A wire network of six cells at flux 1/8 per square

1 2 3 ·
4 5 6 6

Equal digits mark the unit squares of one cell, and thin wires follow the cells' outlines. With f = 1/8 flux quanta per square, bound the lowest eigenvalue λ of (−i d/ds − a)², where a is the vector potential along a wire and junctions are Kirchhoff. In a superconductor, λ sets the Little–Parks shift of Tc.

Bounds are rounded outwards (lower ones down, upper ones up). Percentages come from the printed bounds.

From the picture's lower left corner, the junctions are at A(1, 2), B(2, 2), C(0, 1), D(1, 1), E(2, 1), F(3, 1), G(1, 0), H(2, 0). A ring of length P whose flux is δ from an integer costs at least (2πδ/P)². Share out each wire's kinetic energy among rings:

cells enclosed | wires | P | flux | level | share | share×level ≥
6 | EF EH FH | 6 | 1/4 | π²/144 | 1/2 | 0.0342
1, 4 | AC AD CG DG | 6 | 1/4 | π²/144 | 1/2 | 0.0342
1, 2, 3 | AB AC BF CD DE EF | 8 | 3/8 | 9π²/1024 | 1/2 | 0.0433
2, 4, 5 | AB AD BE CD CG EH GH | 8 | 3/8 | 9π²/1024 | 1/2 | 0.0433
3, 5, 6 | BE BF DE DG FH GH | 10 | 1/2 | π²/100 | 1/2 | 0.0493

No wire's shares may exceed 1 in all, and each wire collects share×level from every ring through it. The phase θ is for later.

wire | cells beside it | ℓ | θ = 2πf∫x dy | share used | cost per probability
AB | 2 | 1 | 0 | 1 | 0.0433 + 0.0433 = 0.0866
AC | 1 | 2 | 0 | 1 | 0.0342 + 0.0433 = 0.0775
AD | 1, 2 | 1 | −π/4 | 1 | 0.0342 + 0.0433 = 0.0775
BE | 2, 3 | 1 | −π/2 | 1 | 0.0433 + 0.0493 = 0.0926
BF | 3 | 2 | −3π/4 | 1 | 0.0433 + 0.0493 = 0.0926
CD | 1, 4 | 1 | 0 | 1 | 0.0433 + 0.0433 = 0.0866
CG | 4 | 2 | 0 | 1 | 0.0342 + 0.0433 = 0.0775
DE | 2, 5 | 1 | 0 | 1 | 0.0433 + 0.0493 = 0.0926
DG | 4, 5 | 1 | −π/4 | 1 | 0.0342 + 0.0493 = 0.0835
EF | 3, 6 | 1 | 0 | 1 | 0.0342 + 0.0433 = 0.0775
EH | 5, 6 | 1 | −π/2 | 1 | 0.0342 + 0.0433 = 0.0775
FH | 6 | 4 | −π | 1 | 0.0342 + 0.0493 = 0.0835
GH | 5 | 1 | 0 | 1 | 0.0433 + 0.0493 = 0.0926

The cheapest wire bounds the whole, so λ ≥ 0.0775, set by AC, AD, CG, EF and EH. From above, London's trial state has constant modulus. If its phase winds (0, 0, 0, 0, 0, 0) times around the cells, its loop currents 2πj obey Kirchhoff's equations, with lengths as resistances and winding − flux as the source:

4j₁ − j₂ − j₄ = −1/8
−j₁ + 4j₂ − j₃ − j₅ = −1/8
−j₂ + 4j₃ − j₆ = −1/8
−j₁ + 4j₄ − j₅ = −1/8
−j₂ − j₄ + 4j₅ − j₆ = −1/8
−j₃ − j₅ + 6j₆ = −1/4

Thus j ≈ (−0.07121, −0.08873, −0.07046, −0.07111, −0.08824, −0.06812), and Σj×(right side) ≈ 0.06575. Times 4π², over the total length 19, this gives λ ≤ 0.1367. The windings (0, 0, 0, 0, 0, 1) give the next-lowest value, 0.2390.

Solving on each wire gives an exact count. The levels below k² number Σ⌊kℓ/π⌋ plus the negative pivots of the Hermitian matrix with diagonal Σ cot kℓ and off-diagonals −Σexp(iθ)/sin kℓ.

Here every kℓ is below π, so only the pivots count.

k | pivots, A to H | count
0.3629 | 6.39, 5.15, 4.45, 6.32, 7.10, 1.64, 2.60, 0.0029 | 0
0.363 | 6.39, 5.15, 4.45, 6.32, 7.10, 1.64, 2.60, −0.0012 | 1

The count gives 0.131696 ≤ λ ≤ 0.131769. The rings reach 59% of that upper bound, and London's exceeds it by 3.7%.

The three methods at this and other fields:

flux f | rings' bound, best shares | λ | London's bound | windings
1/20 | 0.0131 | 0.0217 to 0.0218 | 0.0219 | (0, 0, 0, 0, 0, 0)
1/10 | 0.0527 | 0.0855 to 0.0856 | 0.0875 | (0, 0, 0, 0, 0, 0)
1/8 | 0.0820 | 0.131696 to 0.131769 | 0.137 | (0, 0, 0, 0, 0, 0)
1/5 | 0.109 | 0.249 to 0.250 | 0.283 | (0, 0, 0, 0, 0, 1)
3/10 | 0.138 | 0.250 to 0.251 | 0.403 | (0, 1, 0, 0, 0, 1)
2/5 | 0.0631 | 0.228 to 0.229 | 0.431 | (0, 1, 0, 1, 0, 1)
1/2 | 0.154 | 0.229 to 0.230 | 0.460 | (0, 1, 0, 1, 0, 1)